Sobolev-type inequalities for a three-term power-law potential in three dimensions

(a) A particle in three dimensions has H = −∇² + V with V = 4r⁴ + r²/4 − 1/r (ħ²/2m = 1). E₀ is its lowest energy with angular momentum ℓ = 1. Bound E₀ from below by integrals over the classically allowed region.
(b) As in (a), with V = 4r⁴ + 2r² − 1/r.
(c) As in (a), with V = 4r⁴ + 4r² − 1/r.

Bounds are rounded outwards (lower ones down, upper ones up), and integrals are rounded up. Gaps and percentages come from the rounded numbers as printed.

(a) Writing ψ = rYf(r), with Y a spherical harmonic, makes f a radial function in 5 dimensions, with ∇²f = f″ + 4f′/r and weight r⁴.

On the line, a well −v binds with energy at most κ², where κ^(2p − 1) = Cₚ∫vᵖ, C₁ = 1/2, C₂ = 3/16 and C₃ = 5/36 (Keller's sharp form of Sobolev's inequality). In the variable ln r, H ≥ μ says that the well r²(μ − V) binds with κ ≤ 3/2. V increases, so for μ = V(R) it is enough that Cₚ∫r^(2p − 1)(μ − V)ᵖ dr over (0, R) is at most (3/2)^(2p − 1).

With r = Rs, μ − V = a(1 − s⁴) + b(1 − s²) + k(1/s − 1), where a = 4R⁴, b = R²/4 and k = 1/R. Let Iₚ = ∫r^(2p − 1)(μ − V)ᵖ over (0, R).

I₁ = R²(a/3 + b/4 + k/2) = 4R⁶/3 + R⁴/16 + R/2. At R = 1.09, with each term rounded up, that is at most 2.237 + 0.089 + 0.545 = 2.871, within the allowed 3, so E₀ ≥ 4·1.09⁴ + (1/4)·1.09² − 1/1.09 > 5.02.

I₂ = R⁴(a²/12 + 7ab/60 + 11ak/84 + b²/24 + bk/10 + k²/12) = 4R¹²/3 + 7R¹⁰/60 + R⁸/384 + 11R⁷/21 + R⁵/40 + R²/12. At R = 1.22, with each term rounded up, that is at most 14.5 + 0.86 + 0.02 + 2.11 + 0.07 + 0.13 = 17.69, within the allowed 18, so E₀ ≥ 4·1.22⁴ + (1/4)·1.22² − 1/1.22 > 8.41.

I₃ = R⁶(8a³/315 + 29a²b/560 + 68a²k/1365 + ab²/28 + 331abk/4620 + ak²/24 + b³/120 + 11b²k/420 + 9bk²/280 + k³/60) = 512R¹⁸/315 + 29R¹⁶/140 + R¹⁴/112 + 1088R¹³/1365 + R¹²/7680 + 331R¹¹/4620 + 11R⁹/6720 + R⁸/6 + 9R⁶/1120 + R³/60. At R = 1.19, with each term rounded up, that is at most 37.23 + 3.35 + 0.11 + 7.65 + 0.01 + 0.49 + 0.01 + 0.68 + 0.03 + 0.03 = 49.59, within the allowed 2187/40, so E₀ ≥ 4·1.19⁴ + (1/4)·1.19² − 1/1.19 > 7.53.

Upper bound. The mean energy of any trial state is at least E₀. The state f = e^(−a²r²/2) has ⟨rⁿ⁺²⟩/⟨rⁿ⟩ = (n + 5)/(2a²) and ⟨r⟩ = 8/(3√π·a), and kinetic energy 5a²/2. So ⟨H⟩ = 5a²/2 + 35/a⁴ + 5/(8a²) − 4a/(3√π), which has a minimum near a = 1.78, and a = 7/4 gives E₀ ≤ 245/32 + 1280/343 + 10/49 − 7/(3√π) < 10.28.

So 8.41 ≤ E₀ ≤ 10.28, a gap of 24% of the kinetic energy (7.82). Numerically (uncertified) E₀ ≈ 10.201. On the same scale the lower bounds 5.02, 8.41 and 7.53 miss it by 66%, 23% and 34%, and the upper by 1.0%.

(b) With r = Rs, μ − V = a(1 − s⁴) + b(1 − s²) + k(1/s − 1), where a = 4R⁴, b = 2R² and k = 1/R.

I₁ = R²(a/3 + b/4 + k/2) = 4R⁶/3 + R⁴/2 + R/2. At R = 1.05, with each term rounded up, that is at most 1.787 + 0.608 + 0.525 = 2.92, within the allowed 3, so E₀ ≥ 4·1.05⁴ + 2·1.05² − 1/1.05 > 6.114.

I₂ = R⁴(a²/12 + 7ab/60 + 11ak/84 + b²/24 + bk/10 + k²/12) = 4R¹²/3 + 14R¹⁰/15 + R⁸/6 + 11R⁷/21 + R⁵/5 + R²/12. At R = 1.18, with each term rounded up, that is at most 9.72 + 4.89 + 0.63 + 1.67 + 0.46 + 0.12 = 17.49, within the allowed 18, so E₀ ≥ 4·1.18⁴ + 2·1.18² − 1/1.18 > 9.692.

I₃ = R⁶(8a³/315 + 29a²b/560 + 68a²k/1365 + ab²/28 + 331abk/4620 + ak²/24 + b³/120 + 11b²k/420 + 9bk²/280 + k³/60) = 512R¹⁸/315 + 58R¹⁶/35 + 4R¹⁴/7 + 1088R¹³/1365 + R¹²/15 + 662R¹¹/1155 + 11R⁹/105 + R⁸/6 + 9R⁶/140 + R³/60. At R = 1.15, with each term rounded up, that is at most 20.12 + 15.51 + 4.05 + 4.91 + 0.36 + 2.67 + 0.37 + 0.51 + 0.15 + 0.03 = 48.68, within the allowed 2187/40, so E₀ ≥ 4·1.15⁴ + 2·1.15² − 1/1.15 > 8.771.

Upper bound. The state f = e^(−a²r²/2) has ⟨rⁿ⁺²⟩/⟨rⁿ⟩ = (n + 5)/(2a²) and ⟨r⟩ = 8/(3√π·a), and kinetic energy 5a²/2. So ⟨H⟩ = 5a²/2 + 35/a⁴ + 5/a² − 4a/(3√π), which has a minimum near a = 1.83, and a = 9/5 gives E₀ ≤ 81/10 + 21875/6561 + 125/81 − 12/(5√π) < 11.624.

So 9.692 ≤ E₀ ≤ 11.624, a gap of 23% of the kinetic energy (8.33). Numerically (uncertified) E₀ ≈ 11.5628. On the same scale the lower bounds 6.114, 9.692 and 8.771 miss it by 65%, 22% and 34%, and the upper by 0.73%.

(c) With r = Rs, μ − V = a(1 − s⁴) + b(1 − s²) + k(1/s − 1), where a = 4R⁴, b = 4R² and k = 1/R.

I₁ = R²(a/3 + b/4 + k/2) = 4R⁶/3 + R⁴ + R/2. At R = 1, with each term rounded up, that is at most 1.334 + 1 + 0.5 = 2.834, within the allowed 3, so E₀ ≥ 4 + 4 − 1 = 7.

I₂ = R⁴(a²/12 + 7ab/60 + 11ak/84 + b²/24 + bk/10 + k²/12) = 4R¹²/3 + 28R¹⁰/15 + 2R⁸/3 + 11R⁷/21 + 2R⁵/5 + R²/12. At R = 1.14, with each term rounded up, that is at most 6.43 + 6.93 + 1.91 + 1.32 + 0.78 + 0.11 = 17.48, within the allowed 18, so E₀ ≥ 4·1.14⁴ + 4·1.14² − 1/1.14 > 11.077.

I₃ = R⁶(8a³/315 + 29a²b/560 + 68a²k/1365 + ab²/28 + 331abk/4620 + ak²/24 + b³/120 + 11b²k/420 + 9bk²/280 + k³/60) = 512R¹⁸/315 + 116R¹⁶/35 + 16R¹⁴/7 + 1088R¹³/1365 + 8R¹²/15 + 1324R¹¹/1155 + 44R⁹/105 + R⁸/6 + 9R⁶/70 + R³/60. At R = 1.11, with each term rounded up, that is at most 10.64 + 17.61 + 9.86 + 3.1 + 1.87 + 3.62 + 1.08 + 0.39 + 0.25 + 0.03 = 48.45, within the allowed 2187/40, so E₀ ≥ 4·1.11⁴ + 4·1.11² − 1/1.11 > 10.099.

Upper bound. The state f = e^(−a²r²/2) has ⟨rⁿ⁺²⟩/⟨rⁿ⟩ = (n + 5)/(2a²) and ⟨r⟩ = 8/(3√π·a), and kinetic energy 5a²/2. So ⟨H⟩ = 5a²/2 + 35/a⁴ + 10/a² − 4a/(3√π), which has a minimum near a = 1.89, and a = 15/8 gives E₀ ≤ 1125/128 + 28672/10125 + 128/45 − 5/(2√π) < 13.055.

So 11.077 ≤ E₀ ≤ 13.055, a gap of 22% of the kinetic energy (8.91). Numerically (uncertified) E₀ ≈ 13.0183. On the same scale the lower bounds 7.000, 11.077 and 10.099 miss it by 68%, 22% and 33%, and the upper by 0.41%.